Spin conditions in density-matrix bounds: ReCH₂⁺, (8e, 8o)

The model geometry, chosen for the triplet, is planar C2v, with these bond lengths in Å: Re–C 1.84; each C–H 1.12. Angle: H1–C–H2 116°. H is the Coulomb Hamiltonian of 8 electrons in the 8 natural orbitals of a CASSCF/def2-SVP (core potential on Re) solution, averaged equally over ³B₁ and ⁵B₁, with 7 inner orbitals (4 a₁, 1 b₁, 2 b₂) kept full. This finite model is defined by its integrals in double precision, and its lower bounds say nothing about the continuum.

Orbitals (C2v labels; main atomic weights):
1 (a₁): σ(Re–C); C 2p 47%, Re 5d 33%
2 (b₁): π(Re–C); Re 5d 60%, C 2p 40%
3 (a₁), 4 (b₂), 5 (a₂): Re 5d
6 (a₁): on Re; Re 6s 55%, Re 5d 39%
7 (b₁): π*(Re–C); C 2p 59%, Re 5d 39%
8 (a₁): σ*(Re–C); Re 6s 34%, Re 5d 26%, C 2p 21%

The determinant Φ with occupations |22211000⟩ and unpaired spins up lies at −116.0878 hartree. E is H's lowest triplet eigenvalue, in millihartree (mEh) from there, and −E will be called the correlation energy. How much does each way of imposing the spin tighten the lower bound, and can the bounds order the triplet and the quintet of this H?

Energy bounds are rounded outwards (lower ones down, upper ones up). The gaps and percentages that follow come from the printed numbers.

⟨H⟩ is linear in the one- and two-electron density matrices (the moments), so its minimum under conditions that every state obeys is a lower bound, here certified in interval arithmetic. The minimizing moments are called the optimum. With annihilators a, occupations n = a†a and their total N, ⟨B†B⟩ ≥ 0 for any linear combination B of monomials aa (D), a†a† (Q) or a†a (G). For aaa (T1) or a†aa (T2), the three-electron terms cancel in ⟨B†B + BB†⟩ ≥ 0. T2′ is ⟨B†B + CC†⟩ ≥ 0, where C is of type a†aa and B adds single annihilators to it.

Full CI (604 ³B₁ functions) gives a state Ψ with the leading weights |22111100⟩ 0.346, |22211000⟩ 0.325, |22011200⟩ 0.222, |20111120⟩ 0.016, |20211020⟩ 0.016, |20011220⟩ 0.010 and occupations 1.951, 1.862, 1.119, 1.004, 0.998, 0.886, 0.134, 0.046. With such a weight, Φ may lie well above the Hartree–Fock determinant, which would make relative gaps look smaller. Another triplet lies only about 11 mEh higher, so an optimum may resemble a mixture of states more than Ψ. Ψ proves E ≤ −128.39 and is numerically exact, so a lower bound's gap to that is its own slack. The lowest singlet (¹B₁, led by |22111100⟩ 0.499, |22211000⟩ 0.224) is at most −85.5, the lowest quintet (⁵B₁, led by |22111100⟩ 0.859, |21111110⟩ 0.055) is at most −195.78 and the lowest septet (⁷B₁, led by |21111110⟩ 0.969, |01111112⟩ 0.015) is at most −87.3.

With only ⟨X(N − 8)⟩ = 0, for X = 1 or a†a, every spin is admitted, so the quintet caps the bound at −195.78. ⟨X(S_z − 1)⟩ = 0 admits every S ≥ 1, so the quintet caps that bound at −195.78. ⟨S²⟩ = 2 on spin-averaged moments admits mixtures, such as 2/3 singlet and 1/3 quintet (2/3×0 + 1/3×6 = 2). Those trial states give 2/3×(−85.5) + 1/3×(−195.78) ≈ −122.3, which is above E, so this mixture does no harm. One can also fix ⟨S²⟩ together with any S_z of the triplet. In the top component, S_z = 1, which is Ψ's and has 5 ↑ and 3 ↓ electrons, ⟨S₋S₊⟩ = 2 − 1×2 = 0, so ⟨XS₊⟩ = 0 as well.

Lower bounds on E, with gaps over the correlation energy (– was not run):
imposed | moments | DQG | DQG+T1 | DQG+T1+T2′ | seconds | ⟨S²⟩ at DQG
no spin | 337 | −214.0 (67%) | −202.8 (58%) | −197.2 (54%) | 0.2/0.4/2.5 | 5.99
S², averaged | 337 | −170.8 (33%) | −153.9 (20%) | −134.86 (5.0%) | 0.2/0.4/1.6 | 2.00
S_z = 1 alone | 840 | −211.0 (64%) | −200.1 (56%) | – | 0.5/0.9 | 6.08
S², S_z = 0 | 840 | −169.0 (32%) | −149.1 (16%) | – | 0.5/0.9 | 2.00
S², S_z = 1, S₊ | 840 | −147.08 (15%) | −139.52 (8.7%) | −130.49 (1.6%) | 0.5/1/7.3 | 2.00

The top component closes 56% of the averaged DQG gap.

With S_z = 1 alone, the DQG optimum breaks ⟨XS₊⟩ = 0 for X = a†₃↓a₃↑.
term of XS₊ | Ψ | that optimum
a†₁↑a†₃↓a₃↑a₁↓ | 0.000 | 0.001
a†₂↑a†₃↓a₃↑a₂↓ | −0.001 | 0.002
n₃↓ − n₃↑n₃↓ | 0.058 | 0.251
a†₃↓a†₄↑a₄↓a₃↑ | −0.124 | 0.251
a†₃↓a†₅↑a₅↓a₃↑ | 0.017 | 0.251
a†₃↓a†₆↑a₆↓a₃↑ | 0.052 | 0.247
a†₃↓a†₇↑a₇↓a₃↑ | −0.001 | 0.001
a†₃↓a†₈↑a₈↓a₃↑ | 0.000 | 0.002
sum | 0.001 (0 before rounding) | 1.006

Even in the top component, the DQG optimum violates T1, for example on orbitals 1 [σ(Re–C)], 4 [Re 5d] and 8 [σ*(Re–C)]. For B = a₈↓a₄↑a₁↓ (braces are anticommutators), {B†, B} = n₁↓n₄↑n₈↓ + (1−n₁↓)(1−n₄↑)(1−n₈↓) = 1 − n₁↓ − n₄↑ − n₈↓ + n₁↓n₄↑ + n₁↓n₈↓ + n₄↑n₈↓ has the mean 0.003 in Ψ, but −0.007 in that optimum. Alone, this inequality gives E ≥ −147.06, closing 0.1% of the gap.

There too, the DQG optimum violates T2, for example on orbitals 2 [π(Re–C)], 4, 5 [Re 5d], 6 [on Re] and 7 [π*(Re–C)]. Take B₁ = a†₅↓a₇↑a₄↓ and B₂ = a†₆↑a₇↑a₂↑.
rounded mean of | Ψ | DQG
{B₁†, B₁} = n₄↓(1−n₅↓)n₇↑ + (1−n₄↓)n₅↓(1−n₇↑) = n₅↓ − n₄↓n₅↓ + n₄↓n₇↑ − n₅↓n₇↑ | 0.025 | 0.102
{B₂†, B₂} = n₂↑(1−n₆↑)n₇↑ + (1−n₂↑)n₆↑(1−n₇↑) | 0.007 | 0.008
{B₁†, B₂} = −[n₇↑ + (1−n₇↑)]a†₄↓a†₆↑a₅↓a₂↑ = −a†₄↓a†₆↑a₅↓a₂↑ | −0.001 | 0.040
In the last column the cross term's size exceeds the Cauchy–Schwarz limit √(0.102×0.008) = 0.029. For B = B₁ − 2B₂, ⟨B†B + BB†⟩ = 0.102 + 4×0.008 − 4×0.040 = −0.026, against 0.057 in Ψ. Alone, this 2×2 block gains next to nothing.

With averaged moments, the DQG optimum violates T1, for example on orbitals 3, 5 [Re 5d] and 6 [on Re]. Take B₁ = a₆↓a₆↑a₃↑ and B₂ = a₅↓a₅↑a₃↑.
rounded mean of | averaged Ψ | DQG
{B₁†, B₁} = n₃↑n₆↑n₆↓ + (1−n₃↑)(1−n₆↑)(1−n₆↓) = 1 − n₃↑ − n₆↑ − n₆↓ + n₃↑n₆↑ + n₃↑n₆↓ + n₆↑n₆↓ | 0.002 | 0.093
{B₂†, B₂} = n₃↑n₅↑n₅↓ + (1−n₃↑)(1−n₅↑)(1−n₅↓) | 0.001 | 0.023
{B₁†, B₂} = [n₃↑ + (1−n₃↑)]a†₆↑a†₆↓a₅↓a₅↑ = a†₆↑a†₆↓a₅↓a₅↑ | 0.000 | −0.104
In the last column the cross term's size exceeds the Cauchy–Schwarz limit √(0.093×0.023) = 0.046. For B = B₁ + B₂, ⟨B†B + BB†⟩ = 0.093 + 0.023 − 2×0.104 = −0.092, against 0.003 in the averaged Ψ.

The quintet is bounded with averaged moments and ⟨S²⟩ = 6. With the top component's bounds and the two trial energies, that encloses its height above the triplet.
conditions | quintet ≥ | at least | at most
DQG | −213.91 | −213.91 − (−128.39) = −85.52 | −195.78 − (−147.08) = −48.70
DQG+T1 | −200.34 | −200.34 − (−128.39) = −71.95 | −195.78 − (−139.52) = −56.26
DQG+T1+T2′ | −197.11 | −197.11 − (−128.39) = −68.72 | −195.78 − (−130.49) = −65.29
DQG proves that the quintet is the lower of the two in these orbitals, and the last rung pins the splitting to a width of 3.43, or 5.1% of the trial energies' difference.